Magnetization steps of spins 1 on a triangulated polyhedron with 8 vertices

All 8 sites have spin s = 1. H = Σ J Sᵢ·Sⱼ over 18 bonds:
J = 1 on the path 1–2–…–8, 1–3, 1–5, 1–7, 2–7, 2–8, 3–5, 3–8, 4–6, 4–8, 5–7, 6–8
Bound the lowest energy E(S) of each total spin. With M the total Sᶻ, which M are provably the ground state's in H − hM?

Bounds on E(S) are rounded outwards (lower ones down, upper ones up), and the largest ε is rounded up. Gaps, steps and percentages come from the printed numbers.

The polarized state has E(8) = 18×1 = 18. A magnon Σ uᵢS⁻ᵢ lowers this by ε if εuᵢ = Σⱼ J sⱼ(uᵢ − uⱼ). Here Σⱼ J sⱼ is 4 on {1,2,4,6} and 5 on {3,5,7,8}, which leads to ε(ε − 4)²(ε − 6)³(ε² − 10ε + 20) = 0. The largest ε is the top root of ε² − 10ε + 20, just under 7.2361. With each spin split into 2s spins 1/2, magnons are bosons whose hard cores and SᶻSᶻ repulsion (J > 0) only raise the energy, so E(8 − k) ≥ 18 − 7.2361k, and ε is the saturation field.

For S = 4, split H − 3M into solvable pieces and their symmetry images, whose minima add up to a lower bound. S(A) sums the spins on the sites A. M′ is a piece's own M:
  0.25 S(1,2,3)² − M′ is least at spin 1: 0.25×2 − 1×1 = −0.5; likewise S(1,2,7)², S(4,5,6)² and S(4,6,8)²
  0.25 S(1,3,5)² − 0.5M′ is least at spin 0: 0.25×0 − 0.5×0 = 0 [8 images]
Bonds in several pieces get their full J: 2×0.5 = 1 on 1–2, 1–3, 1–5, 3–5 (and bonds equivalent by symmetry). The pieces' fields total 2×1 + 2×0.5 = 3 on 1, 2, 4, 6; 1 + 4×0.5 = 3 on 3, 5, 7, 8. Subtract the squares' s(s+1) terms, 18. The sum is −4×0.5 − 18 = −20, so at M = S, E(S) ≥ −20 + 3S.

A moment bound minimizes ⟨H⟩ requiring only ⟨O†O⟩ ≥ 0 for spin polynomials O of a given degree (at degree 3, scalars and vectors on connected sites), and that S² acts as S(S+1) in the moments used. From degree 2 it also uses two facts about a sector's lowest state: ⟨[H, Sᵢ·Sⱼ×Sₖ]⟩ = 0, and ⟨[O, [H, O]]⟩ ≥ 0 for O = Σ c Sᵢ·Sⱼ. At S = 4 the sizes are 7 (<0.1 s), 78 (<0.1 s) and 503 (0.6 s) moments. Certified bounds on E(S), with the pieces retuned for each S:
S | multiplets | magnons ≥ | pieces ≥ | degree 1 ≥ | degree 2 ≥ | degree 3 ≥ | trial ≤
7 | 7 | 10.763 | 10.500 | 4.378 | 10.719 | 10.763 | 10.764
6 | 28 | 3.527 | 3.000 | −1.379 | 4.461 | 4.550 | 4.551
5 | 76 | −3.709 | −2.500 | −6.081 | −0.770 | −0.637 | −0.633
4 | 154 | −10.945 | −8.000 | −9.715 | −4.965 | −4.791 | −4.782
3 | 238 | −18.181 | −11.000 | −12.265 | −8.052 | −7.824 | −7.799
2 | 280 | −25.417 | −14.000 | −13.814 | −10.100 | −9.818 | −9.741
1 | 232 | −32.653 | −16.500 | −14.814 | −11.344 | −11.046 | −10.892
0 | 91 | −39.889 | −18.000 | −15.314 | −11.891 | −11.543 | −11.508

Relative to the spectrum's width, about 18 + 11.508 = 29.508, the worst gaps to the trial energies are 96.2% for magnons (at S = 0), 22% for pieces (at S = 0), 22% for degree 1 (at S = 7), 1.5% for degree 2 (at S = 1) and 0.52% for degree 3 (at S = 1).

M = S is lowest wherever its trial energy − hS is below the lower bound − hS′ of every other spin S′. That proves these steps below saturation:
  M = 0 between h = 0 and −11.046 + 11.508 = 0.462
  M = 1 between h = −10.892 + 11.543 = 0.651 and −9.818 + 10.892 = 1.074
  M = 2 between h = −9.741 + 11.046 = 1.305 and −7.824 + 9.741 = 1.917
  M = 3 between h = −7.799 + 9.818 = 2.019 and −4.791 + 7.799 = 3.008
  M = 4 between h = −4.782 + 7.824 = 3.042 and −0.637 + 4.782 = 4.145
  M = 5 between h = −0.633 + 4.791 = 4.158 and 4.55 + 0.633 = 5.183
  M = 6 between h = 4.551 + 0.637 = 5.188 and 10.763 − 4.551 = 6.212
  M = 7 between h = 10.764 − 4.55 = 6.214 and 18 − 10.764 = 7.236
The widest of these, at 1/2 of the full M, spans 15% of the saturation field.